A particle in a polyomino of 13 squares

A B C D ·
E F G H ·
I J K L M

A to M are unit squares. Bound the lowest eigenvalue λ of the continuum −∇² in the lettered region, with ψ = 0 on its walls. Is the five-point finite-difference eigenvalue a bound here?

Bounds are rounded outwards (lower ones down, upper ones up). Gaps and percentages come from the printed bounds.

Enlarging the region lowers λ, so the enclosing 5×3 box gives λ ≥ π²(1/25 + 1/9) ≥ 1.491. Rounding it into a disc of the same area 13 also lowers it (Faber–Krahn), so λ ≥ 2.4048²π/13 ≥ 1.397. Along a wall-to-wall chord of length ℓ, the kinetic energy is at least π²/ℓ² per unit probability. Summed over the axis-parallel chords through a point, 1/ℓ² is 1/25 + 1/9 = 34/225 in I, J, K and L; 1/16 + 1/9 = 25/144 in A, B, C, D, E, F, G and H; 1/25 + 1 = 26/25 in M. So λ ≥ 34π²/225 ≥ 1.491.

The inscribed 4×3 rectangle ABCDEFGHIJKL gives λ ≤ 25π²/144 ≤ 1.714.

Hersch's method gives each shared edge its own number p, and adds p∫ψ² over that edge to the energy on one side and −p∫ψ² on the other, which changes nothing in total. Each square then separates into intervals with these Robin coefficients at their ends (∞ at walls), and λ is at least the lowest square's level. The table gives each interval's two coefficients and its ground state, with rounded constants and coordinates measured within the square, and adds up the exact levels, each rounded down.

square | x ends: ground state | y ends: ground state | level ≥
A | (∞, −0.791): sin(0.776x) | (−0.604, ∞): sin(1.05(1−y)) | 0.6014 + 1.0981 = 1.6995
B | (0.791, −0.014): cos(0.777x − 0.79) | (−0.605, ∞): sin(1.05(1−y)) | 0.6030 + 1.0955 = 1.6985
C | (0.014, 0.781): cos(0.794x − 0.018) | (−0.616, ∞): sin(1.03(1−y)) | 0.6311 + 1.0673 = 1.6984
D | (−0.781, ∞): sin(0.793(1−x)) | (−0.615, ∞): sin(1.03(1−y)) | 0.6289 + 1.0699 = 1.6988
E | (∞, −0.79): sin(0.777x) | (0.604, 0.604): cos(1.05y − 0.52) | 0.6041 + 1.0956 = 1.6997
F | (0.79, −0.014): cos(0.776x − 0.79) | (0.603, 0.605): cos(1.05y − 0.52) | 0.6024 + 1.0956 = 1.6980
G | (0.014, 0.726): cos(0.772x − 0.018) | (0.599, 0.616): cos(1.05y − 0.52) | 0.5967 + 1.1013 = 1.6980
H | (−0.726, ∞): sin(0.882(1−x)) | (0.393, 0.615): cos(0.959y − 0.39) | 0.7783 + 0.9198 = 1.6981
I | (∞, −0.791): sin(0.776x) | (∞, −0.604): sin(1.05y) | 0.6014 + 1.0981 = 1.6995
J | (0.791, −0.018): cos(0.773x − 0.80) | (∞, −0.603): sin(1.05y) | 0.5981 + 1.1007 = 1.6988
K | (0.018, 0.705): cos(0.767x − 0.023) | (∞, −0.599): sin(1.05y) | 0.5880 + 1.1109 = 1.6989
L | (−0.705, 2.877): sin(0.288(1−x) + 0.10) | (∞, −0.393): sin(1.27y) | 0.0831 + 1.6151 = 1.6982
M | (−2.877, ∞): sinh(2.86(1−x)) | (∞, ∞): sin(πy) | −8.1689 + 9.8696 = 1.7007

Hence λ ≥ 1.6980, set by F and G. Subdividing tightens this. Each row below uses the optimal p on its grid for the lower bound, and Rayleigh–Ritz with piecewise biquadratic functions for the upper one. Graded parts grow as 1:3:5:… from both ends.

parts per side | numbers p | functions | lower | upper | gap/upper | time
1 | 18 | 37 | 1.6984 | 1.7083 | 0.58% | 10 ms
2 equal | 88 | 177 | 1.7008 | 1.7052 | 0.26% | 20 ms
4 equal | 384 | 769 | 1.7027 | 1.7047 | 0.12% | 50 ms
8 equal | 1600 | 3201 | 1.70366 | 1.70454 | 0.052% | 0.2 s
8 graded | 1600 | 3201 | 1.70404 | 1.70446 | 0.025% | 0.2 s
16 graded | 6528 | 13057 | 1.70432 | 1.70445 | 0.0076% | 1.1 s

The certificate's 1.6980 closes 97% of the gap between the chords' 1.491 and the upper bound 1.70445.

On a box, the five-point Laplacian always underestimates λ. On this region it gives, in floating point:

spacing | inner points | eigenvalue | verdict
1/2 | 37 | 1.67662 | too low
1/3 | 94 | 1.69298 | too low
1/4 | 177 | 1.69846 | too low
1/6 | 421 | 1.70214 | too low
1/8 | 769 | 1.70333 | too low
1/12 | 1777 | 1.70409 | too low
1/16 | 3201 | 1.70431 | too low
1/24 | 7297 | 1.70444 | inside the enclosure

So it is not an upper bound, and these grids don't refute it as a lower one.